Random springs in a harmonic chain: the zero-point energy

Atoms of mass 1 on the infinite chain have one displacement x each. A site has 2 neighbours. A bond costs ½K(x_i − x_j)², with K = 1, and each site has a tether x². Independently, with probability 1/3, each bond has its stiffness multiplied by 3.
Bound the quantum ground-state energy per atom, e, with ħ = 1.

Bounds and ranges, including those in percent, are rounded outwards (lower ends down, upper ends up). Gaps and other percentages come from the printed bounds.

Let ξ = 1 or 3 be the factor on a bond's stiffness, so that ξ_k = ⟨ξᵏ⟩ = 5/3, 11/3, 29/3, 83/3. With D the force-constant matrix in mass-weighted coordinates, e = ½ tr √D per atom. This is 0.983342 to 0.983343 if every ξ = 1, and 1.355515 to 1.355516 if every ξ = 3. It is jointly concave in the ξ's and, as a trace norm, jointly convex in their square roots. By Jensen's inequality, the uniform crystal with ξ = 5/3 gives e ≤ 1.1234, and that with ξ = 1.547 ≤ ⟨√ξ⟩² gives e ≥ 1.0997. Raising one ξ lowers D^(−1/2), and with it the slope of e in any other, so e is also concave in the probability. Two pure domains thus give e ≥ 2/3 × 0.983342 + 1/3 × 1.355515 ≥ 1.1073.

At most μ₀ = 1 mode per atom can have ω > 0. The moments μ_k = tr Dᵏ per atom are sums over closed walks on the springs. Staying on one has the weight K(1/m_i + 1/m_j), and stepping to another at the same atom ±K/m (a tether is a spring with one end fixed). Using one bond j times brings a factor ξ_j:
μ₁ = 2 + 2ξ₁ = 16/3
μ₂ = 4 + 8ξ₁ + 4ξ₂ + 2ξ₁² = 338/9
μ₃ = 8 + 24ξ₁ + 24ξ₂ + 12ξ₁² + 8ξ₃ + 12ξ₁ξ₂ = 320
μ₄ = 16 + 64ξ₁ + 96ξ₂ + 48ξ₁² + 64ξ₃ + 96ξ₁ξ₂ + 16ξ₄ + 32ξ₁ξ₃ + 18ξ₂² + 4ξ₁²ξ₂ = 82466/27

Now 2e sums ω over the modes, and μ_k sums ω²ᵏ. By Hölder's inequality, e ≤ ½√(μ₀μ₁) ≤ 1.1548 and e ≥ ½√(μ₁³/μ₂) ≥ 1.0049. Polynomials that are nonnegative for ω ≥ 0 and have no odd power beyond ω, summed over the modes, do better:
(ω − 2)²(ω − 3)²(ω² + 10ω + 31) = ω⁶ − 32ω⁴ + 583ω² − 1500ω + 1116 ≥ 0, so 3000e ≤ 1116μ₀ + 583μ₁ − 32μ₂ + μ₃, or e ≤ 1.1146.
ω(ω − 2)²(ω − 3)²(31ω³ + 310ω² + 1111ω + 1500) = 31ω⁸ − 842ω⁶ + 8623ω⁴ − 50004ω² + 54000ω ≥ 0, so 108000e ≥ 50004μ₁ − 8623μ₂ + 842μ₃ − 31μ₄, or e ≥ 1.0889.

Such polynomials with n double roots need the moments up to μ_2n, and the best roots are Gauss nodes. The moments are exact, from an expansion in the fluctuations of ξ with the listed number of terms.
n | μ_2n/μ_(2n−1) | terms | e ≥ | e ≤ | gap/upper bound | seconds from n − 1 to n
2 | 9.54 | 24 | 1.0944 | 1.1138 | 1.7% | 0.002
3 | 10.7 | 64 | 1.1074 | 1.1112 | 0.34% | 0.002
4 | 11.2 | 156 | 1.11036 | 1.11087 | 0.046% | 0.003
5 | 11.6 | 356 | 1.110725 | 1.110839 | 0.010% | 0.004
6 | 11.9 | 784 | 1.110817 | 1.110833 | 0.0014% | 0.005
7 | 12.1 | 1680 | 1.110828 | 1.110832 | 0.00036% | 0.009
In all, 1.110828 ≤ e ≤ 1.110832.

The random mixture lies 0.309% to 0.310% above two pure domains. At other probabilities, with n = 15:
probability | μ₁ | μ₂ | e ≥ | e ≤ | excess over domains
0.1 | 4.4 | 23.68 | 1.021924 | 1.021925 | 0.133% to 0.134%
0.25 | 5 | 32.5 | 1.079261 | 1.079262 | 0.267% to 0.268%
0.5 | 6 | 48 | 1.173342 | 1.173343 | 0.334% to 0.335%
0.75 | 7 | 64.5 | 1.265469 | 1.265470 | 0.237% to 0.238%
0.9 | 7.6 | 74.88 | 1.319755 | 1.319756 | 0.110% to 0.111%